Weighted Anderson clusters for a spin-(½, 1) Heisenberg strip with two sites, one pentagon and one hexagon per cell

Each cell n ∈ ℤ has spins aₙ and bₙ of lengths ½ and 1 (ħ = 1), and

H = Σₙ [aₙ·bₙ + bₙ·aₙ₊₁ − aₙ·aₙ₊₂].

Bound the ground-state energy per cell, e, by sharing each coupling among its copies in a finite cluster, equally and then optimally.

Gaps and percentage ranges come from the printed, rounded bounds, and the ranges are rounded outwards (lower ends down, upper ends up).

If the translates of K add up to H, then e is at least K's lowest level. All bounds are verified and rounded outwards. On the consecutive sites a₁, b₁, a₂, b₂, a₃ (written a₁…a₃), equal shares give

K = (1/2) (a₁·b₁ + a₂·b₂ + b₁·a₂ + b₂·a₃) − a₁·a₃.

The sectors of K begin at −1.8542 for total spin ½ (6 multiplets), −1.349 for 3/2 (7), −0.604 for 5/2 (4) and 0.75 for 7/2 (1). The lowest is a root of 64λ³ + 112λ² − 28λ − 29. So e ≥ −1.855.

The lowest multiplet has ⟨a₁·b₁⟩ = −0.92 and ⟨a₂·b₂⟩ = −0.74; ⟨b₁·a₂⟩ = −0.74 and ⟨b₂·a₃⟩ = −0.92. To first order, moving part of a positive coupling to a copy with a higher mean raises the level. Optimizing and rounding gives

K = a₂·b₂ + b₁·a₂ − a₁·a₃.

For total spin 5/2, with a₁ + b₁, a₁ + b₁ + a₂ and a₁ + b₁ + a₂ + b₂ of lengths (½, 1, 2), (3/2, 1, 2), (3/2, 2, 2) or (3/2, 2, 3), the matrix is [[11/12, 5√2/12, √2/12, √7/6], [5√2/12, −31/24, 19/24, √14/24], [√2/12, 19/24, 1/24, √14/24], [√7/6, √14/24, √14/24, 4/3]]. The sectors of K begin at −1.75 for total spin ½, −1.75 for 3/2, −1.75 for 5/2 and 0.75 for 7/2. So e ≥ −1.75.

Matrix-product states of bond dimension χ give e ≤ −1.574 (χ = 2), −1.592 (χ = 4), −1.600 (χ = 8) and −1.601 (χ = 16 to 48). For 8 of the 12 clusters tried, picked by their results, the table has the lower bound with equal shares, that level's total spin, and the bound with optimized shares. A gap is the distance to −1.601 as a fraction of |e| ≈ 1.601.

cluster | spins | states | equal shares | total spin | gap | optimized | gap | time
a₁…a₃ | 5 | 72 | −1.855 | ½ | 16% | −1.75 | 9.3% | 0.02 s
a₁…b₃ | 6 | 216 | −1.729 | 3/2 | 8.0% | −1.699 | 6.1% | 0.05 s
b₁…b₄ | 7 | 648 | −1.645 | 5/2 | 2.7% | −1.637 | 2.2% | 0.07 s
a₁…b₄ | 8 | 1296 | −1.681 | 2 | 5.0% | −1.635 | 2.1% | 0.2 s
a₁…a₅ | 9 | 2592 | −1.711 | 3/2 | 6.9% | −1.634 | 2.1% | 0.2 s
b₁…b₅ | 9 | 3888 | −1.628 | 3 | 1.7% | −1.627 | 1.6% | 0.4 s
a₁…b₅ | 10 | 7776 | −1.661 | 5/2 | 3.7% | −1.626 | 1.6% | 1 s
a₁…a₆ | 11 | 15552 | −1.687 | 2 | 5.4% | −1.626 | 1.6% | 3 s

So −1.626 ≤ e ≤ −1.601. The lower bound comes from the row a₁…b₅, by a separate certificate that is not printed. On a₁…a₅ optimizing gains 0.077. With the rest kept equal, reweighting aₙ·bₙ and bₙ·aₙ₊₁ alone recovers 68% of the unrounded gain; aₙ·aₙ₊₂ alone, 0.1% (separate gains need not add up).

On a₁…a₆, the rounded shares below, listed from left to right, prove e ≥ −1.627. This cluster's −1.626 in the table above uses the shares before rounding. At the optimum, some state of the lowest level gives all copies of a term one mean. The means are uncertified.

term | copies' means at equal shares | new shares | common mean at the optimum | trial state
aₙ·bₙ | −0.93, −0.72, −0.71, −0.71, −0.71 | 0.01, 0.25, 0.25, 0.25, 0.24 | −0.714 | −0.713
bₙ·aₙ₊₁ | −0.71, −0.71, −0.71, −0.72, −0.93 | 0.24, 0.25, 0.25, 0.25, 0.01 | −0.714 | −0.713
aₙ·aₙ₊₂ | 0.18, 0.17, 0.17, 0.18 | 0.03, −0.53, −0.53, 0.03 | 0.197 | 0.175

The classical energy is −1.25, so fluctuations deepen it by 28.0 to 30.1%. Linear spin-wave theory gives −1.5625, above [−1.626, −1.601].

With coupling J on aₙ·aₙ₊₂, the cluster a₁…a₃ has these rounded best shares. The upper bounds use χ ≤ 16.

J | equal-share bound | shares of aₙ·bₙ | bₙ·aₙ₊₁ | e ≥ | e ≤
−0.25 | −1.722 | 0, 1 | 1, 0 | −1.5625 | −1.484
−0.5 | −1.761 | 0, 1 | 1, 0 | −1.625 | −1.519
−1.5 | −1.960 | 0, 1 | 1, 0 | −1.875 | −1.693
−2 | −2.071 | 0, 1 | 1, 0 | −2 | −1.792